Magnetization steps of spins 1/2 on an octahedron with a bridging site beside each edge

All 18 sites have spin s = 1/2. H = Σ J Sᵢ·Sⱼ over 36 bonds:
J = 1 on the path 1–2–…–6, 1–3, 1–4, 1–5, 1–7, 1–8, 1–9, 1–10, 2–5, 2–6, 2–7, 2–11, 2–12, 2–13, 3–6, 3–8, 3–11, 3–14, 3–15, 4–6, 4–9, 4–14, 4–16, 4–17, 5–10, 5–12, 5–16, 5–18, 6–13, 6–15, 6–17, 6–18
Bound the lowest energy E(S) of each total spin. With M the total Sᶻ, which M are provably the ground state's in H − hM?

Bounds on E(S) are rounded outwards (lower ones down, upper ones up), and the largest ε is rounded up. Gaps, steps and percentages come from the printed numbers.

The polarized state has E(9) = 36×0.25 = 9. A magnon Σ uᵢS⁻ᵢ lowers this by ε if εuᵢ = Σⱼ J sⱼ(uᵢ − uⱼ). Here Σⱼ J sⱼ is 4 on {1…6} and 1 on {7…18}, which leads to ε(ε − 1)⁶(ε − 3)(ε² − 5ε + 3)³(ε² − 6ε + 9/2)² = 0. The largest ε is the top root of ε² − 6ε + 9/2, just under 5.1214 (2-fold). Magnons are bosons whose hard cores and SᶻSᶻ repulsion (J > 0) only raise the energy, so E(9 − k) ≥ 9 − 5.1214k, and ε is the saturation field.

For S = 6, split H − (24/7)M into solvable pieces and their symmetry images, whose minima add up to a lower bound. S(A) sums the spins on the sites A, and a ⊗ b → c gives the sizes of two spins and of their sum. M′ is a piece's own M:
  (9/35) S₁·S(7,8,9) − (18/35)M′ is least at 1/2 ⊗ 3/2 → 1: (9/35)×(−5/4) − (18/35)×1 = −117/140 [24 images]
  (27/140) S(1,2,3)² is least at spin 1/2: (27/140)×(3/4) = 81/560 [8 images]
  (4/35) S(1,2,7)² − (12/35)M′ is least at spin 1/2: (4/35)×(3/4) − (12/35)×(1/2) = −3/35 [12 images]
Bonds in several pieces get their full J: 2×27/70 + 8/35 = 1 on 1–2; 3×9/35 + 8/35 = 1 on 1–7 (and bonds equivalent by symmetry). The pieces' fields total 4×18/35 + 4×12/35 = 24/7 on 1…6; 6×18/35 + 12/35 = 24/7 on 7…18. Subtract the squares' s(s+1) terms, 459/70. The sum is −24×117/140 + 8×81/560 − 12×3/35 − 459/70 = −927/35, so at M = S, E(S) ≥ −927/35 + (24/7)S.

A moment bound minimizes ⟨H⟩ requiring only ⟨O†O⟩ ≥ 0 for spin polynomials O of a given degree (at degree 3, scalars and vectors on connected sites), and that S² acts as S(S+1) in the moments used. From degree 2 it also uses two facts about a sector's lowest state: ⟨[H, Sᵢ·Sⱼ×Sₖ]⟩ = 0, and ⟨[O, [H, O]]⟩ ≥ 0 for O = Σ c Sᵢ·Sⱼ. At S = 6 the sizes are 9 (<0.1 s), 258 (0.3 s) and 1263 (5 s) moments. Certified bounds on E(S), with the pieces retuned for each S:
S | multiplets | magnons ≥ | pieces ≥ | degree 1 ≥ | degree 2 ≥ | degree 3 ≥ | trial ≤
8 | 17 | 3.878 | 3.500 | −10.832 | 3.836 | 3.878 | 3.879
7 | 135 | −1.243 | −2.000 | −12.245 | −0.446 | −0.380 | −0.377
6 | 663 | −6.365 | −5.915 | −12.957 | −3.767 | −3.652 | −3.631
5 | 2244 | −11.486 | −9.000 | −13.275 | −5.924 | −5.666 | −5.558
4 | 5508 | −16.607 | −9.000 | −13.414 | −7.230 | −6.852 | −6.666
3 | 9996 | −21.729 | −9.000 | −13.472 | −7.711 | −7.467 | −7.356
2 | 13,260 | −26.850 | −9.000 | −13.494 | −7.716 | −7.449 | −7.120
1 | 11,934 | −31.972 | −9.000 | −13.500 | −7.690 | −7.401 | −7.044
0 | 4862 | −37.093 | −9.000 | −13.501 | −7.655 | −7.354 | −7.061

Relative to the spectrum's width, about 9 + 7.356 = 16.356, the worst gaps to the trial energies are 184% for magnons (at S = 0), 21% for pieces (at S = 5), 90% for degree 1 (at S = 8), 3.9% for degree 2 (at S = 1) and 2.2% for degree 3 (at S = 1).

M = S is lowest wherever its trial energy − hS is below the lower bound − hS′ of every other spin S′. That proves these steps below saturation:
  M = 3 between h = −7.356 + 7.449 = 0.093 and −6.852 + 7.356 = 0.504
  M = 4 between h = −6.666 + 7.467 = 0.801 and −5.666 + 6.666 = 1
  M = 5 between h = −5.558 + 6.852 = 1.294 and −3.652 + 5.558 = 1.906
  M = 6 between h = −3.631 + 5.666 = 2.035 and −0.38 + 3.631 = 3.251
  M = 7 between h = −0.377 + 3.652 = 3.275 and 3.878 + 0.377 = 4.255
  M = 8 between h = 3.879 + 0.38 = 4.259 and 9 − 3.879 = 5.121
The widest of these, at 2/3 of the full M, spans 24% of the saturation field. With the upper and lower bounds swapped, the same test shows that S = 0 is never lowest at any h ≥ 0. The table leaves M = 1 and 2 undecided.